The fourth gap of the optical superlattice 4 cos 2x − 3 cos 6x

An atom on the infinite line has H = −d²/dx² + V with V = 4 cos 2x − 3 cos 6x, of period π, in recoil units. Bound the gap between bands 4 and 5.

Bounds are rounded outwards (lower ones down, upper ones up). Percentages, and bounds on the gap for this V, come from the printed numbers.

V is even, so by Floquet theory gap n lies between the levels aₙ and bₙ that grow out of cos nx and sin nx. Here they are a₄ and b₄, of period π. Subdividing the period proves V ≥ v = −5.21, against −7 from the amplitudes alone.

a₄ is the third level among 1, cos 2x, cos 4x, …, where
V × 1 = 4 cos 2x − 3 cos 6x
V cos 2x = 2 + 0.5 cos 4x − 1.5 cos 8x
V cos 4x = 0.5 cos 2x + 2 cos 6x − 1.5 cos 10x
V cos 6x = −1.5 + 2 cos 4x + 2 cos 8x − 1.5 cos 12x
Twice the mean of f(H − E)g, for f and g up to cos 6x, is the matrix

  [−2E, 4, 0, −3]
  [4, 4 − E, 0.5, 0]
  [0, 0.5, 16 − E, 2]
  [−3, 0, 2, 36 − E]

At E = 15.83 its pivots in Gaussian elimination (exact in sign) are −31.7, −11.3, 0.192 and −0.0111. As three are negative, min–max gives a₄ < 15.83. On the omitted waves H − E ≥ q² + v − E, where q ≥ 8 is the wave number. So the Schur complement is at least the matrix minus Σ uuᵀ/(q² + v − E), with u each wave's column of couplings. For the lower bound take E = 15.799:

omitted | u | denominator
cos 8x | (0, −1.5, 0, 2) | 64 − 5.21 − 15.799 = 42.991
cos 10x | (0, 0, −1.5, 0) | 100 − 5.21 − 15.799 = 78.991
cos 12x | (0, 0, 0, −1.5) | 144 − 5.21 − 15.799 = 122.991

The entries that change are
(2, 2): −11.799 − 2.25/42.991 ≈ −11.85134
(2, 4): 0 + 3/42.991 ≈ 0.06978
(3, 3): 0.201 − 2.25/78.991 ≈ 0.17252
(4, 4): 20.201 − 4/42.991 − 2.25/122.991 ≈ 20.08966

The pivots become −31.6, −11.3, 0.195 and 0.103. As only two are negative, a₄ ≥ 15.799.

b₄ is the second level among sin 2x, sin 4x, sin 6x, …, where
V sin 2x = 3.5 sin 4x − 1.5 sin 8x
V sin 4x = 3.5 sin 2x + 2 sin 6x − 1.5 sin 10x
V sin 6x = 2 sin 4x + 2 sin 8x − 1.5 sin 12x
V sin 8x = −1.5 sin 2x + 2 sin 6x + 2 sin 10x − 1.5 sin 14x
Up to sin 8x the matrix is

  [4 − E, 3.5, 0, −1.5]
  [3.5, 16 − E, 2, 0]
  [0, 2, 36 − E, 2]
  [−1.5, 0, 2, 64 − E]

At E = 16.746 its pivots are −12.7, 0.215, 0.657 and −5.11. As two are negative, b₄ < 16.746. For the lower bound take E = 16.719:

omitted | u | denominator
sin 10x | (0, −1.5, 0, 2) | 100 − 5.21 − 16.719 = 78.071
sin 12x | (0, 0, −1.5, 0) | 144 − 5.21 − 16.719 = 122.071
sin 14x | (0, 0, 0, −1.5) | 196 − 5.21 − 16.719 = 174.071

The entries that change are
(2, 2): −0.719 − 2.25/78.071 ≈ −0.74782
(2, 4): 0 + 3/78.071 ≈ 0.03843
(3, 3): 19.281 − 2.25/122.071 ≈ 19.26257
(4, 4): 47.281 − 4/78.071 − 2.25/174.071 ≈ 47.21684

The pivots become −12.7, 0.215, 0.684 and 2.91. As only one is negative, b₄ ≥ 16.719.

So 0.889 ≤ b₄ − a₄ ≤ 0.947. With other numbers of waves in each sector:

waves | a₄ | b₄ | uncertainty/gap | time
3 | [15.73, 16.03] | [16.717, 16.753] | 37% | 3 ms
4 | [15.799, 15.830] | [16.719, 16.746] | 6.3% | 3 ms
5 | [15.800, 15.829] | [16.72094, 16.72123] | 3.2% | 3 ms
6 | [15.80214, 15.80242] | [16.7209530, 16.7209584] | 0.031% | 3 ms
7 | [15.8021584, 15.8021620] | [16.7209532, 16.7209560] | 0.00070% | 2 ms

The gap therefore lies in [0.9187912, 0.9187976].

Perturbatively, a₄ − b₄ is about twice the amplitude for scattering from wave number −4 to 4. Keeping only forward steps:
−4 → −2 → 0 → 2 → 4: 2×2×2×2/(12×16×12) ≈ 0.00694
−4 → −2 → 4: 2×(−1.5)/12 ≈ −0.250
−4 → 2 → 4: (−1.5)×2/12 ≈ −0.250
Twice their sum is about −0.986, which is 1.07 times the true value.

Changing one amplitude:

amplitude of cos 6x | a₄ − b₄
3 | [0.948, 0.949]
0 | [0.0135, 0.0136]
−1.5 | [−0.463, −0.462]
−3 | [−0.919, −0.918]
−6 | [−1.72, −1.71]
−9 | [−2.31, −2.30]

The change of sign proves that gap 4 closes for some amplitude between −1.5 and 0.